A conformal image of the disc, of degree 9 and with twofold symmetry

The region is the image of |z| < 1 under f = z + z³/3 + z⁵/10 + z⁷/28 + z⁹/36. Bound the lowest eigenvalue λ of the continuum −∇² with a hard wall.

Bounds are rounded outwards (lower ones down, upper ones up). Gaps and percentages come from the printed bounds.

Here f′ = 1 + z² + z⁴/2 + z⁶/4 + z⁸/4. As (1 − z²)f′ = 1 − z⁴/2 − z⁶/4 − z¹⁰/4 has a positive real part, f is close-to-convex and so one-to-one (Kaplan). Pulled back to the disc, with z = r exp(iθ), the problem is −∇²ψ = λ|f′|²ψ. The area is π(1 + 1/3 + 1/20 + 1/112 + 1/144) ≤ 1.39921π, so with j = 2.4048255…, Faber–Krahn gives λ ≥ j²/1.39921 ≥ 4.133. The trial state 1 − r² gives λ ≤ 1/(1/6 + 1/60 + 1/840 + 1/8064 + 1/15840) ≤ 5.414. The torsion function solves −∇²w₁ = |f′|² term by term:

source | term of w₁ | ∫source×w₁/π
1 | (1 − r²)/4 | 0.148369
r⁴ | (1 − r⁶)/36 | 0.026106
r⁸/4 | (1 − r¹⁰)/400 | 0.002682
r¹²/16 | (1 − r¹⁴)/3136 | 0.000365
r¹⁶/16 | (1 − r¹⁸)/5184 | 0.000230
2r² × cos 2θ | (r² − r⁴)/6 × cos 2θ | 0.017154
r⁶ × cos 2θ | (r² − r⁸)/60 × cos 2θ | 0.003521
r¹⁰/4 × cos 2θ | (r² − r¹²)/560 × cos 2θ | 0.000479
r¹⁴/8 × cos 2θ | (r² − r¹⁶)/2016 × cos 2θ | 0.000151
r⁴ × cos 4θ | (r⁴ − r⁶)/20 × cos 4θ | 0.001126
r⁸/2 × cos 4θ | (r⁴ − r¹⁰)/168 × cos 4θ | 0.000308
r¹²/4 × cos 4θ | (r⁴ − r¹⁴)/720 × cos 4θ | 0.000097
r⁶/2 × cos 6θ | (r⁶ − r⁸)/56 × cos 6θ | 0.000129
r¹⁰/2 × cos 6θ | (r⁶ − r¹²)/216 × cos 6θ | 0.000082
r⁸/2 × cos 8θ | (r⁸ − r¹⁰)/72 × cos 8θ | 0.000039

The last column adds up to m₁ ≤ 0.20084. The disc with the same torsional rigidity πm₁ has a lower level (Kohler-Jobin), so λ ≥ j²/√(8m₁) ≥ 4.5624. Iterate −∇²wₙ₊₁ = |f′|²wₙ exactly, with mₙ = ∫|f′|²wₙ/π and m₀ = area/π. Then wₙ has the energy m₂ₙ₋₁/m₂ₙ, an upper bound, and the variance m₂ₙ₋₂/m₂ₙ − (m₂ₙ₋₁/m₂ₙ)². From below, Payne–Rayner's (∫ψ)² ≥ (4π/λ)∫ψ² gives λ²ⁿ⁺¹ ≥ 4/m₂ₙ, and Temple can use λ₂ ≥ 8.26, twice Faber–Krahn's bound (Krahn–Szegő).

n | m₂ₙ₋₁ | m₂ₙ | variance | Payne–Rayner | Temple | upper | Temple's gap/upper | time so far
1 | 0.2008381 | 0.03821110 | 8.992 | 4.7129 | 2.262 | 5.257 | 57% | 4 ms
2 | 0.007517866 | 0.001489645 | 0.18 | 4.8505 | 4.990 | 5.047 | 1.1% | 30 ms
3 | 0.0002957353 | 5.874575×10⁻⁵ | 0.015 | 4.9027 | 5.0295 | 5.0342 | 0.093% | 0.1 s

The best mixtures of the first two, three and four iterates put λ in [5.005, 5.038], [5.03217, 5.03279] and [5.032749, 5.032752]. Against the last upper bound, Faber–Krahn is 18% too low, and Kohler-Jobin 9.3%.